Boundary terms in a cluster bound for the Kondo lattice model on the triangular tube at n = 1/3

Spin-½ electrons move on an infinite one-dimensional lattice with sites A, B and C in each cell. Each site i also has a localized spin ½, labelled i′. Each cell's bonds, with the far end's cell offset in brackets, are of two types:
  α (legs): A–A(1), B–B(1), C–C(1)
  β (rungs): A–B, A–C, B–C
Each site has four bonds.

  H = −Σ_bonds t T_ij + Σ_sites J_K S_i·S_i′,

with T_ij = Σ_σ (c†_iσ c_jσ + h.c.), n_i = n_i↑ + n_i↓ and S_i the spin at i. Here t = 1 and J_K = 4. There are n = 1/3 electrons per site, or 1 per cell, and e is the ground-state energy per site.

Take the cluster A0 B0 C0 A1, with sites numbered 1 to 4 in that order. Sites are named by position, so B1 is site B of cell 1. Which equalities between the means of equivalent operators raise its lower bound on e most, once the weights of H's own terms are optimized?

Bounds are rounded outwards (lower ones down, upper ones up). Gaps and percentages come from the printed numbers.

Averaging a ground state over the lattice's symmetries keeps its energy and gives equivalent terms equal means. All sites are equivalent. So if a cluster operator h has the same total coefficient, for each type of term, as one cell of H − μ Σ n_i, then 3e − μ = ⟨h⟩, which is at least the lowest level λ of h over all sectors of particle number and Sᶻ. Each bound has its own best μ, and a cluster's means refer to a mixture of the lowest states of h with the right density. The cluster has the bonds α 14, β 12 13 23. Equal weights give
  h = −3 T_14 − (T_12 + T_13 + T_23) + 3(S_1·S_1′ + S_2·S_2′ + S_3·S_3′ + S_4·S_4′) − μ[0.75(n_1 + n_2 + n_3 + n_4)],
and e ≥ −2.0416 at μ ≈ −4.28. The largest sector has 346 states. Some of the means that should agree are (uncertified)
  S_1·S_1′ −0.296, S_2·S_2′ −0.112, S_4·S_4′ −0.242;
  T_12 0.404, T_23 0.314;
  n_1 0.543, n_2 0.182, n_4 0.426.
The optimized weights, at μ = −4.37, round to
  h = −3 T_14 − 2.71(T_12 + T_13)/2 − 0.29 T_23 + 4.72 S_1·S_1′ + 4.2(S_2·S_2′ + S_3·S_3′)/2 + 3.08 S_4·S_4′ + 6.41 n_1 + 3.16(n_2 + n_3)/2 + 3.54 n_4.
With 0, 1, 2, … electrons the lowest levels are about 0.00, −1.330, −1.333, −1.16, 0.87, 4.21, 7.76, 14.72, 26.22. The proved minimum gives e ≥ [−1.3328 − 4.37]/3 ≥ −1.9010. A separate certificate, not shown, has less rounded coefficients, and its own minimum over all particle numbers gives −1.9004.

Upper bounds come from trial states. Uncorrelated sites, filled at random so as to minimize just the on-site terms, have energy −1. A Fermi sea among frozen local spins (hardly any net spin) gives e ≤ −1.2258. Matrix-product states of bond dimension 16, 40 and 100 give e ≤ −1.5691, −1.5835 and −1.5894. A gap is the distance from a lower bound to −1.5894, relative to the energy −1 + 1.5894 = 0.5894 gained over the uncorrelated sites.

If operators F and G are equivalent in the lattice, a multiple of F − G may be added to h, and the best one forces ⟨F⟩ = ⟨G⟩. Below, operators are averaged over the permutations generated by (2 3). We write X_ij = Σ_σ (c†_iσ c_jσ + h.c.) n_i,−σ and S_ij = ½ c†_i σ c_j + h.c. (σ being the Pauli matrices). For the five types of operator whose means disagree most, among simple ones on up to three orbitals, imposing just the most violated relation gives
  S_2′·S_3′ − S_1′·S_2′, with mean 0.129: e ≥ −1.8950;
  n_1 S_2′·S_3′ − n_2 S_1′·S_3′, with mean 0.095: e ≥ −1.8951;
  S_2′·S_24 − S_4′·S_24, with mean 0.055: e ≥ −1.8952;
  S_2′·S_12 − S_2′·S_23, with mean 0.049: e ≥ −1.8946;
  S_4′·S_14 − S_1′·S_14, with mean 0.043: e ≥ −1.8907.
Each step below makes such trials and keeps the best, reoptimizing all coefficients. An arrow is a translation, and ~ another symmetry.
step | F | G | their sites | ⟨F⟩, ⟨G⟩ before | both after | lower bound | its rise as a share of the starting gap
1 | S_4′·S_14 | S_1′·S_14 | A1 A0 ~ A0 A1 | −0.275, −0.318 | −0.291 | −1.8907 | 3.1%
2 | S_2′·S_12 | S_1′·S_12 | B0 A0 ~ A0 B0 | −0.147, −0.208 | −0.178 | −1.8766 | 4.5%
3 | S_1′·S_23 | S_2′·S_13 | A0 B0 C0 ~ B0 A0 C0 | −0.026, −0.067 | −0.064 | −1.8739 | 0.9%
4 | S_2′·S_23 | S_1′·S_12 | B0 C0 ~ A0 B0 | −0.158, −0.187 | −0.182 | −1.8711 | 0.9%
5 | n_1 S_1′·S_2′ | n_2 S_1′·S_2′ | A0 B0 ~ B0 A0 | 0.028, 0.011 | 0.026 | −1.8696 | 0.5%
6 | S_2′·S_24 | S_4′·S_24 | B0 A1 ~ A1 B0 | −0.141, −0.163 | −0.152 | −1.8688 | 0.3%
7 | n_1 S_2′·S_3′ | n_2 S_1′·S_3′ | A0 B0 C0 ~ B0 A0 C0 | 0.051, 0.017 | 0.048 | −1.8679 | 0.3%
8 | S_2·S_3′ | S_1·S_2′ | B0 C0 ~ A0 B0 | −0.028, −0.041 | −0.043 | −1.8672 | 0.2%
9 | X_41 | X_14 | A1 A0 ~ A0 A1 | 0.024, 0.020 | 0.020 | −1.8669 | 0.1%
10 | S_2·S_4′ | S_2′·S_4 | B0 A1 ~ B0 A1 | −0.023, −0.027 | −0.026 | −1.8669 | 0%
11 | n_2 T_13 | n_1 T_23 | B0 A0 C0 ~ A0 B0 C0 | 0.068, 0.065 | 0.067 | −1.8668 | 0.03%

At step 2 the largest mismatch, 0.117 between S_2′·S_3′ and S_1′·S_2′, would have gained 0.0032, against 0.0141 for the one kept.

Optimizing the weights of H's terms imposes 5 relations and gives −1.9004. Whole families (on any orbitals, primed or not), with d_i = n_i↑ n_i↓, P_ij = c†_i↑ c†_i↓ c_j↓ c_j↑ + h.c., Y_ij = Σ_σ (c†_iσ c_jσ + h.c.)(n_i,−σ − n_j,−σ)² and R_kij = c†_k↑ c†_k↓ (c_i↓ c_j↑ + c_j↓ c_i↑) + h.c., add to that:
family | more relations | lower bound | share of that gap closed
+ S_k·S_ij | 6 | −1.8695 | 10%
+ n_k S_i·S_j | 16 | −1.8821 | 5.9%
+ S_i·S_j | 6 | −1.8849 | 5.0%
+ d_k S_i·S_j | 16 | −1.8956 | 1.5%
+ X_ij | 4 | −1.8977 | 0.9%
+ d_i | 2 | −1.8981 | 0.7%
+ n_i n_j | 1 | −1.8993 | 0.4%
+ R_kij | 1 | −1.8999 | 0.2%
+ P_ij | 1 | −1.9002 | 0.1%
+ the families on up to two orbitals together | 20 | −1.8800 | 6.6%
+ the families on up to three orbitals together | 61 | −1.8624 | 12%
The first eight families' largest mismatches at the optimized weights are S_2′·S_24 −0.102 against S_4′·S_24 −0.157; n_1 S_2′·S_3′ 0.061 against n_2 S_1′·S_3′ −0.034; S_2′·S_3′ 0.170 against S_1′·S_2′ 0.041; d_2 S_2′·S_3′ 0.001 against d_2 S_1′·S_2′ −0.003; X_24 0.036 against X_42 0.019; d_2 0.006 against d_4 0.002; n_1 n_2 0.056 against n_2 n_3 0.040; R_213 0.032 against R_123 0.025.
The families Y_ij, n_i d_j, d_i d_j, n_k T_ij and d_k T_ij, with eight relations in all, gain next to nothing alone and have no row. The last row took 5 s from a warm start, and the eleven chosen relations reach 88% of its gain over their starting point.

The gap 0.2730 of the best bound splits among the terms of H by the difference of their uncertified means:
term | coefficient per site | mean in the bound | in the best trial state | part of the gap
S_i·S_i′ | 4 | −0.1963 | −0.2107 | −0.058
T_ij on α bonds | −1 | 0.5896 | 0.2597 | 0.330
T_ij on β bonds | −1 | 0.4877 | 0.4870 | 0.001

Result: −1.8624 ≤ e ≤ −1.5894, a gap of 46%. The lower bound comes from adding the families on up to three orbitals together, by a separate certificate that is not shown. The best mean-field energy found, −1.2258, is too high by 0.3636 to 0.6366.